Interstitial ordering on the fcc lattice, with a hard core, V₄ and V₅

The infinite fcc lattice consists of the integer points (x, y, z) with x + y + z even, with metric R² = x² + y² + z². Each site has an occupation n = 0 or 1, and H = Σ V nᵢnⱼ, counting each pair once, with couplings labelled by symmetry class. No two particles may form a pair of class 1 or 2. The particles model guest atoms in the octahedral holes of an fcc host, ignoring any lower symmetry of the host.

class | R² | example | pairs per site
1 | 2 | (0,0,0) to (1,1,0) | 6
2 | 4 | (0,0,0) to (2,0,0) | 3
4 | 8 | (0,0,0) to (2,2,0) | 6
5 | 10 | (0,0,0) to (3,1,0) | 12

Bound the least energy per site E₀ at each filling θ from 0 to close packing, for (V₄, V₅) = (−20, 7), (5, −2), (6, 1) and (8, 5).

With spatial averages θ = ⟨n⟩ and P = ⟨nᵢnⱼ⟩, the energy per site is E = 6V₄P₄ + 12V₅P₅. An inequality that holds in every state of a small cluster can be averaged over all the cluster's symmetry images. That makes it a linear constraint on these moments in any configuration, periodic or not. Below, a, b, c, … are the values on a cluster's sites, in order, and brackets give the classes of their pairs. Coexisting domains of two structures attain the chord between their points (θ, E). Kanamori's method proves a chord to be E₀ by writing E minus the chord as a sum of nonnegative terms.

For (−20, 7), E = −120P₄ + 84P₅. A search of periodic cells suggests these structures, with moments (θ, P₄, P₅):
I: the empty lattice; (0, 0, 0); E = 0
II: particles only at (0,0,0), with periods (2,2,0), (2,0,2), (0,2,2) (8-site cell); (1/8, 1/8, 0); E = −15
III: particles only where 3x + 5y − z ≡ 0 mod 12 (6-site cell); (1/6, 1/36, 1/36); E = −1

On the pair a (0,0,0), b (2,2,0) [in class 4], L₁ = ⟨b(1−a)⟩ = θ − P₄ ≥ 0.
Chord I–II is exact, as E + 120θ = 120L₁ + 84P₅ ≥ 0.
On the 10-site cluster a (1,0,−1), b (0,1,−1), c (1,−1,0), d (0,0,0), e (2,0,0), f (−1,1,0), g (1,1,0), k (0,2,0), l (1,0,1), m (0,1,1), add these lines, whose means follow the arrows:
  e + k − 2(a + b + d + g + l + m) → −10θ
  −2cf − 4ek → −6P₄
  −3(ck + ef) → −6P₅
  2(am + bl) − (ak + be + em + kl) → 0, in a further class 3, with R² = 6
Over 25 allowed states the least sum is −2, so L₂ = 1 − 5θ − 3P₄ − 3P₅ ≥ 0.
On a (0,1,−1), b (0,0,0), c (2,0,0), d (−1,1,0), e (1,1,0), f (0,2,0), g (−1,0,1), k (1,0,1), l (0,1,1), m (2,1,1), add:
  2(a + f) − 3(b + c + d + e + g + k + l + m) → −20θ
  −2(am + cf) → −4P₄
  5(cg + gm) + 3(cd + dm) → 16P₅
  3(bm + cl + dk + eg) − 2(ac + ag + ak + fg + fk + fm) → 0, in class 3
Over 31 allowed states the least sum is −3, so L₃ = 3 − 20θ − 4P₄ + 16P₅ ≥ 0.
Chord II–III is exact, as E − (336θ − 57) = (132/5)L₂ + (51/5)L₃ ≥ 0.
On the regular octahedron a (1,0,−1), b (1,−1,0), c (0,0,0), d (2,0,0), e (1,1,0), f (1,0,1) [all pairs excluded], only one particle fits, so L₄ = 1 − 6θ ≥ 0.
Also 1/6 − θ = (1/6)L₄, so III is close-packed.

So at chemical potential μ the ground state has θ = 1/8 for −120 < μ < 336. A linear program at fixed θ also bounds E₀, starting from the range that the one-site moment leaves each term alone (Fréchet's inequalities). The table gives its bound at the θ of II and III as larger clusters are admitted, and the worst gap there, relative to |E| = 15 of II.

θ | 1/8 | 1/6 | gap
each term alone (Fréchet) | −15 | −20 | 127%
plus L on ≤ 6 sites | −15 | −20 | 127%
plus L on ≤ 10 sites | −15 | −1 | 0

For (5, −2), E = 30P₄ − 24P₅. The candidates are:
I: θ = 0, E = 0
IV: particles only where 3x − 2y − z ≡ 0 mod 7 (7-site cell); (1/7, 0, 1/28); E = −6/7
III: θ = 1/6, E = 1/6

On a (1,0,−1), b (0,0,0), c (2,0,0), d (1,3,0), e (1,0,1) [ab, ac, ae, bc, be, ce excluded; ad, bd, cd, de in class 5], the integer N = a+b+c−d+e has ⟨N⟩ = 3θ and ⟨N²⟩ = 5θ − 8P₅, so N(N−1) ≥ 0 gives L₅ = θ − 4P₅ ≥ 0.
Chord I–IV is exact, as E + 6θ = 6L₅ + 30P₄ ≥ 0.
On a (0,0,0), b (2,0,0), c (1,1,0), d (0,2,0), e (2,2,0), f (1,0,1), g (0,1,1), k (2,1,1), l (1,2,1), m (1,1,2), add:
  2m − (a + b + c + d + e + f + g + k + l) → −7θ
  3(ae + bd) → 6P₄
  ak + al + bg + bl + df + dk + ef + eg − 2(am + bm + dm + em) → 0, in class 3
Over 27 allowed states the least sum is −1, so L₆ = 1 − 7θ + 6P₄ ≥ 0.
On a (1,1,−2), b (0,0,0), c (2,0,0), d (1,1,0), e (0,2,0), f (2,2,0), g (1,0,1), k (0,1,1), l (2,1,1), m (1,2,1), add:
  4a − (b + c + d + e + f + g + k + l + m) → −5θ
  bf + ce → 2P₄
  −2(ag + ak + al + am) → −8P₅
  bl + bm + ck + cm + eg + el + fg + fk − 2(ab + ac + ae + af) → 0, in class 3
Over 39 allowed states the least sum is −1, so L₇ = 1 − 5θ + 2P₄ − 8P₅ ≥ 0.
Chord IV–III is exact, as E − (43θ − 7) = 4L₆ + 3L₇ ≥ 0.
So θ = 1/7 for −6 < μ < 43.

For (6, 1), E = 36P₄ + 12P₅. The candidates are:
I: θ = 0, E = 0
V: particles only at (0,0,0), (3,2,1), (1,1,2), (2,3,3), with periods (4,0,0), (0,4,0), (0,0,4) (32-site cell); (1/8, 0, 0); E = 0
IV: θ = 1/7, E = 3/7
III: θ = 1/6, E = 4/3

Chord I–V is exact, as E = 36P₄ + 12P₅ ≥ 0.
On a (1,0,−1), b (0,1,−1), c (2,1,−1), d (1,2,−1), e (0,0,0), f (2,0,0), g (−1,1,0), k (1,1,0), l (3,1,0), m (0,2,0), o (2,2,0), p (1,0,1), r (0,1,1), s (2,1,1), t (1,2,1), add:
  g + l − 2(b + c + e + f + k + m + o + r + s) → −16θ
  4(at + dp) + 2(bs + cr + eo + fm) → 16P₄
  bl + cg + el + fg + go + gs + lm + lr → 8P₅
  2(bf + bo + ce + cm + es + fr + ms + or) − 2(ag + al + dg + dl + gp + gt + lp + lt) → 0, in class 3
Over 97 allowed states the least sum is −2, so L₈ = 1 − 8θ + 8P₄ + 4P₅ ≥ 0.
Chord V–IV is exact, as E − (24θ − 3) = 3L₈ + 12P₄ ≥ 0.
Chord IV–III is exact, as E − (38θ − 5) = (2/3)L₇ + (13/3)L₈ ≥ 0.
So θ = 1/8 for 0 < μ < 24 and θ = 1/7 for 24 < μ < 38.

For (8, 5), E = 48P₄ + 60P₅. The candidates are:
I: θ = 0, E = 0
V: θ = 1/8, E = 0
III: θ = 1/6, E = 3

Chord I–V is exact, as E = 48P₄ + 60P₅ ≥ 0.
On a (0,0,−2), b (0,−1,−1), c (−1,0,−1), d (1,0,−1), e (0,1,−1), f (0,−2,0), g (−1,−1,0), k (1,−1,0), l (−2,0,0), m (0,0,0), o (2,0,0), p (−1,1,0), r (1,1,0), s (0,2,0), t (0,−1,1), u (−1,0,1), v (1,0,1), w (0,1,1), β (2,1,1), γ (0,0,2), add:
  2β + l + s + γ − 2w − 3(e + p + r + t + u + v) − 4(b + c + d + g + k) − 5m → −40θ
  6(bw + cv + du + et + gr + kp) − (as + eβ + fγ + ls + lγ + tβ) − 2(os + oγ) → 26P₄
  2(bs + bγ + co + cγ + dγ + eγ + go + gs + ks + op + ou + st) + at + au + av + aw + dl + ef + fp + fr + fw + kl → 34P₅
  3(ck + dg) + 2(bp + br + bu + bv + cr + ct + dp + dt + eg + ek + gv + ku) + cw + dw + eu + ev + gw + kw + pt + pv + rt + ru − (ag + ak + ap + ar + bl + bo + cf + cs + df + ds + dβ + el + fu + fv + gγ + kβ + kγ + lt) − 2(eo + lw + mβ + ot + ow + pγ + rγ + su + sv + sβ + βγ) → 0, in class 3
  aβ + fβ − (cβ + gβ) → 0, in a further class 7, with R² = 14
Over 554 allowed states the least sum is −5, so L₉ = 5 − 40θ + 26P₄ + 34P₅ ≥ 0.
Chord V–III is exact, as E − (72θ − 9) = (3/7)L₈ + (12/7)L₉ ≥ 0.
So θ = 1/8 for 0 < μ < 72.

The searches whose results were kept took 0.5 s, with candidate clusters and inequalities already listed.